Limits on short-range order in an alloy on the breathing pyrochlore lattice

The infinite breathing pyrochlore lattice has sites (0,0,0), (2,2,0), (2,0,2), (0,2,2), repeated with periods (5,5,0), (5,0,5) and (0,5,5), with metric R² = x² + y² + z². A fraction θ of the sites hold solute atoms (n = 1), and the rest host atoms (n = 0). Each symmetry class of pairs has a mean P = ⟨nᵢnⱼ⟩ and a Warren–Cowley parameter α = (P − θ²)/(θ − θ²).

class | R² | example | pairs per site
1 | 8 | (0,0,0) to (2,2,0) | 3/2
2 | 18 | (−3,−3,0) to (0,0,0) | 3/2
3 | 38 | (0,0,0) to (5,−3,2) | 6
4′ | 50 | (0,0,0) to (5,5,0) | 3

Bound α₄′ from both sides, over all arrangements with (θ, α₁, α₂, α₃) = (1/4, −0.3, −0.3, 0.25), (1/2, −0.2, −0.15, −0.25), (1/3, 0.5, 0.7, 0.6), (1/6, −0.2, −0.2, −0.1) or (2/5, 0.35, 0.25, 0.15).

An inequality that holds in every state of a small cluster can be averaged over all the cluster's symmetry images. That makes it a linear constraint on the moments (θ, P₁, P₂, P₃, P₄′) in any configuration, periodic or not. Below, a, b, c, … are the values on a cluster's sites, in order, and brackets give the classes of their pairs. Coexisting domains of periodic structures attain any weighted mean of their moments.

For (1/4, −0.3, −0.3, 0.25), P = (1 + 3α)/16.
Trivially P₁ ≥ 0, so α₁ ≥ −1/3. Let I be solute atoms only where x − z ≡ 3 mod 5 (4-site cell, space group R3m), with moments (1/4, 0, 0, 0, 1/4). Pure I attains it.
On the pair a (0,0,0), b (2,2,0) [in class 1], L₁ = ⟨b(1−a)⟩ = θ − P₁ ≥ 0.
P₁ = θ − L₁ ≤ 1/4, so α₁ ≤ 1. Let II be the pure host, with moments (0, 0, 0, 0, 0). Let III be the pure solute, with moments (1, 1, 1, 1, 1). The mixture (3/4) II + (1/4) III attains it.

Now fix α₁ = −0.3, so that P₁ = 1/160.
Trivially P₂ ≥ 0, so α₂ ≥ −1/3. Let IV be solute atoms only at (0,0,0), (2,2,0), (2,0,2), (0,2,2), with periods (10,0,0), (0,10,0), (0,0,10) (16-site cell, space group P-43m), with moments (1/4, 1/4, 0, 0, 0). The mixture (39/40) I + (1/40) IV attains it.
On (−3,−3,0), (0,0,0) [in class 2], L₂ = ⟨a(1−b)⟩ = θ − P₂ ≥ 0.
P₂ = θ − L₂ ≤ 1/4, so α₂ ≤ 1. Let V be solute atoms only at (0,−3,−3), (−3,0,−3), (−3,−3,0), (0,0,0), with periods (10,0,0), (0,10,0), (0,0,10) (16-site cell, space group P-43m), with moments (1/4, 0, 1/4, 0, 0). The mixture (3/160) II + (39/40) V + (1/160) III attains it.

Now fix α₂ = −0.3, so that P₁ = 1/160 and P₂ = 1/160.
Trivially P₃ ≥ 0, so α₃ ≥ −1/3. Let VI be solute atoms only at (5,0,−5), (0,5,−5), (2,7,−5), (7,0,−3), (2,−8,0), (0,0,0), (0,2,2), (2,10,2), (7,2,5), (2,−5,7), (0,−3,7), (5,2,7), with periods (10,10,10), (10,−10,10), (−10,10,10) (64-site cell, space group I2₁3), with moments (3/16, 1/16, 0, 0, 0). Let VII be solute atoms only where z ≡ 0, 7 mod 15 (12-site cell, space group I-4m2), with moments (1/3, 1/9, 1/9, 0, 1/9). The mixture (3/70) VI + (32/35) I + (3/280) V + (9/280) VII attains it.
On the triangle a (−5,2,−3), b (−3,−3,0), c (0,0,0) [bc in class 2; ab, ac in 3], the integer N = b+c−a has ⟨N⟩ = θ and ⟨N²⟩ = 3θ + 2P₂ − 4P₃, so N(N−1) ≥ 0 gives L₃ = θ + P₂ − 2P₃ ≥ 0.
P₃ = (θ + P₂ − L₃)/2 ≤ 41/320, so α₃ ≤ 7/20. Let VIII be solute atoms only at (2,5,−3), (0,0,0), (5,−3,2), (−3,2,5), with periods (10,0,0), (0,10,0), (0,0,10) (16-site cell, space group P2₁3), with moments (1/4, 0, 0, 1/8, 0). The mixture (3/160) II + (39/40) VIII + (1/160) III attains it.

Now fix α₃ = 0.25, so that P₁ = 1/160, P₂ = 1/160 and P₃ = 7/64.
On a (0,−3,−3), b (−3,0,−3), c (−3,−3,0), d (0,0,0), e (2,2,0), f (2,0,2), g (0,2,2) [de, df, dg, ef, eg, fg in 1; ab, ac, ad, bc, bd, cd in 2; ae, af, be, bg, cf, cg in 3; ag, bf, ce in 4′], N = a+b+c+d+e+f+g has ⟨N⟩ = 7θ and ⟨N²⟩ = 7θ + 12P₁ + 12P₂ + 12P₃ + 6P₄′, so (N−1)(N−2) ≥ 0 gives L₄ = 1 − 7θ + 6P₁ + 6P₂ + 6P₃ + 3P₄′ ≥ 0.
P₄′ = (7θ + L₄ − 1 − 6P₁ − 6P₂ − 6P₃)/3 ≥ 1/160, so α₄′ ≥ −3/10. Let IX be solute atoms only at (0,7,−3), (2,2,0), (−3,7,0), (0,2,2), with periods (5,0,5), (5,10,−5), (−5,10,5) (16-site cell, space group Amm2), with moments (1/4, 1/24, 1/24, 1/24, 0). The mixture (1/40) I + (33/40) VIII + (3/20) IX attains it.
On a (5,2,−3), b (0,0,0), c (5,5,0), d (2,0,2), e (0,2,2) [bd, be, de in 1; ac in 2; ab, ad, cd, ce in 3; ae, bc in 4′], N = b+d+e−a−c has ⟨N⟩ = θ and ⟨N²⟩ = 5θ + 6P₁ + 2P₂ − 8P₃ − 4P₄′, so N(N−1) ≥ 0 gives L₅ = 2θ + 3P₁ + P₂ − 4P₃ − 2P₄′ ≥ 0.
P₄′ = (2θ + 3P₁ + P₂ − 4P₃ − L₅)/2 ≤ 7/160, so α₄′ ≤ −1/10. Let X be solute atoms only where z ≡ 2 mod 5 (4-site cell, space group Imm2), with moments (1/2, 1/6, 1/6, 1/6, 1/2). The mixture (3/80) II + (1/10) I + (33/40) VIII + (3/80) X attains it. These bounds on α₄′ span 15% of a lone pair's range, −1/3 to 1. They rule out α₄′ = 0.

For (1/2, −0.2, −0.15, −0.25), P = (1 + α)/4, so P₁ = 1/5, P₂ = 17/80 and P₃ = 3/16.
On the sites of L₄, N = a+b+c+d+e+f+g has ⟨N⟩ = 7θ and ⟨N²⟩ = 7θ + 12P₁ + 12P₂ + 12P₃ + 6P₄′, so (N−3)(N−4) ≥ 0 gives L₆ = 2 − 7θ + 2P₁ + 2P₂ + 2P₃ + P₄′ ≥ 0.
P₄′ = 7θ + L₆ − 2 − 2P₁ − 2P₂ − 2P₃ ≥ 3/10, so α₄′ ≥ 1/5. Let XI be solute atoms only where 2x + y ≡ 0, 1, 2, 9 mod 10 (8-site cell, space group C222₁), with moments (1/2, 1/6, 1/6, 1/3, 1/6). Let XII be solute atoms only at (2,−5,−3), (0,7,−3), (5,−5,0), (0,0,0), (10,0,0), (2,2,0), (12,2,0), (−3,7,0), (7,7,0), (0,10,0), (−3,−5,2), (0,2,2), (0,−5,5), (0,7,7), (0,0,10), (0,2,12), with periods (5,0,5), (10,10,−10), (−10,10,10) (32-site cell, space group Cm), with moments (1/2, 3/16, 11/48, 5/24, 1/4). Let XIII be solute atoms only at (2,−3,−5), (0,5,−5), (7,−3,0), (0,0,0), (2,2,0), (−5,5,0), (−5,−3,2), (2,0,2), (0,2,2), (7,5,2), (−5,0,5), (7,2,5), (0,−3,7), (−3,0,7), (5,2,7), (2,5,7), with periods (0,10,0), (10,0,10), (10,0,−10) (32-site cell, space group P-4m2), with moments (1/2, 1/4, 1/4, 1/6, 1/6). The mixture (13/40) X + (1/20) XI + (3/10) XII + (13/40) XIII attains it.
On (5,2,−3), (0,0,0), (5,5,0) [ac in 2; ab in 3; bc in 4′], (a+b−c)(a+b−c−1) ≥ 0 gives L₇ = θ − P₂ + P₃ − P₄′ ≥ 0.
P₄′ = θ − P₂ + P₃ − L₇ ≤ 19/40, so α₄′ ≤ 9/10. Let XIV be host atoms only where x + y − z ≡ 0 mod 20 (8-site cell, space group R3m), with moments (5/8, 1/2, 1/2, 3/8, 1/2). The mixture (1/80) II + (1/20) V + (33/40) X + (1/10) XIV + (1/80) III attains it. These bounds on α₄′ span 35% of a lone pair's range, −1 to 1. They rule out α₄′ = 0.

For (1/3, 0.5, 0.7, 0.6), P = (1 + 2α)/9, so P₁ = 2/9, P₂ = 4/15 and P₃ = 11/45.
On the sites of L₇, (b+c−a)(b+c−a−1) ≥ 0 gives L₈ = θ − P₂ − P₃ + P₄′ ≥ 0.
P₄′ = P₂ + P₃ + L₈ − θ ≥ 8/45, so α₄′ ≥ 3/10. Let XV be solute atoms only at (−3,0,−3), (5,2,−3), (−3,−3,0), (0,0,0), (−8,2,0), (5,5,0), (5,−3,2), (−8,0,2), (0,2,2), (−3,5,2), (5,0,5), (−3,2,5), with periods (10,5,−5), (10,−5,5), (5,10,5) (24-site cell, space group Cm), with moments (1/2, 1/6, 1/3, 5/18, 1/9). Let XVI be solute atoms only at (0,0,0), (2,2,0), (−5,5,0), (−3,7,0), (2,0,2), (0,2,2), (7,5,2), (5,7,2), (0,−5,5), (−5,0,5), (7,2,5), (2,7,5), (0,−3,7), (−3,0,7), (5,2,7), (2,5,7), with periods (10,10,0), (10,0,10), (0,10,10) (32-site cell, space group F-43m), with moments (1/2, 1/4, 1/4, 1/4, 0). The mixture (7/15) II + (2/45) V + (1/5) XV + (2/15) XVI + (7/45) III attains it.
On (−3,−3,0), (0,0,0), (2,2,0) [bc in 1; ab in 2; ac in 4′], (b+c−a)(b+c−a−1) ≥ 0 gives L₉ = θ + P₁ − P₂ − P₄′ ≥ 0.
P₄′ = θ + P₁ − P₂ − L₉ ≤ 13/45, so α₄′ ≤ 4/5. Let XVII be solute atoms only at (0,2,−8), (0,−3,−3), (−3,0,−3), (0,0,0), (2,0,2), (0,2,2), (−3,2,5), (0,5,5), (0,−3,7), (0,0,10), (2,2,10), (0,5,15), with periods (5,5,0), (5,−5,0), (0,0,30) (24-site cell, space group C2), with moments (1/2, 2/9, 1/3, 5/18, 7/18). The mixture (7/15) II + (2/5) XVII + (2/15) III attains it. These bounds on α₄′ span 33% of a lone pair's range, −1/2 to 1. They rule out α₄′ = 0.

For (1/6, −0.2, −0.2, −0.1), P = (1 + 5α)/36, so P₁ = 0, P₂ = 0 and P₃ = 1/72.
P₄′ = (7θ + L₄ − 1 − 6P₁ − 6P₂ − 6P₃)/3 ≥ 1/36, so α₄′ ≥ 0. Let XVIII be solute atoms only where 3x + z ≡ 0, 13 mod 15 (12-site cell, space group C2), with moments (1/6, 0, 0, 0, 1/18). Let XIX be solute atoms only at (0,0,0), (12,2,0), (7,7,0), (2,12,0), (5,−3,2), (−3,5,2), with periods (5,5,10), (−5,10,5), (10,10,−10) (36-site cell, space group P31m), with moments (1/6, 0, 0, 1/36, 0). The mixture (1/2) XVIII + (1/2) XIX attains it.
P₄′ = (2θ + 3P₁ + P₂ − 4P₃ − L₅)/2 ≤ 5/36, so α₄′ ≤ 4/5. The mixture (1/3) II + (5/9) I + (1/9) VIII attains it. These bounds on α₄′ span 67% of a lone pair's range, −1/5 to 1.

For (2/5, 0.35, 0.25, 0.15), P = (4 + 6α)/25, so P₁ = 61/250, P₂ = 11/50 and P₃ = 49/250.
On the sites of L₉, (a−b+c)(a−b+c−1) ≥ 0 gives L₁₀ = θ − P₁ − P₂ + P₄′ ≥ 0.
P₄′ = P₁ + P₂ + L₁₀ − θ ≥ 8/125, so α₄′ ≥ −2/5. Let XX be solute atoms only where y ≡ 0 mod 2 (8-site cell, space group P-4m2), with moments (1/2, 1/2, 1/6, 1/6, 1/6). The mixture (24/125) II + (12/125) V + (66/125) XVI + (18/125) XX + (1/25) III attains it.
On (0,0,0), (5,5,0), (2,0,2) [ac in 1; bc in 3; ab in 4′], (b+c−a)(b+c−a−1) ≥ 0 gives L₁₁ = θ − P₁ + P₃ − P₄′ ≥ 0.
P₄′ = θ − P₁ + P₃ − L₁₁ ≤ 44/125, so α₄′ ≤ 4/5. The mixture (129/500) II + (12/125) IV + (99/250) X + (24/125) XIV + (29/500) III attains it. These bounds on α₄′ span 72% of a lone pair's range, −2/3 to 1.

The searches whose results were kept took 0.7 s.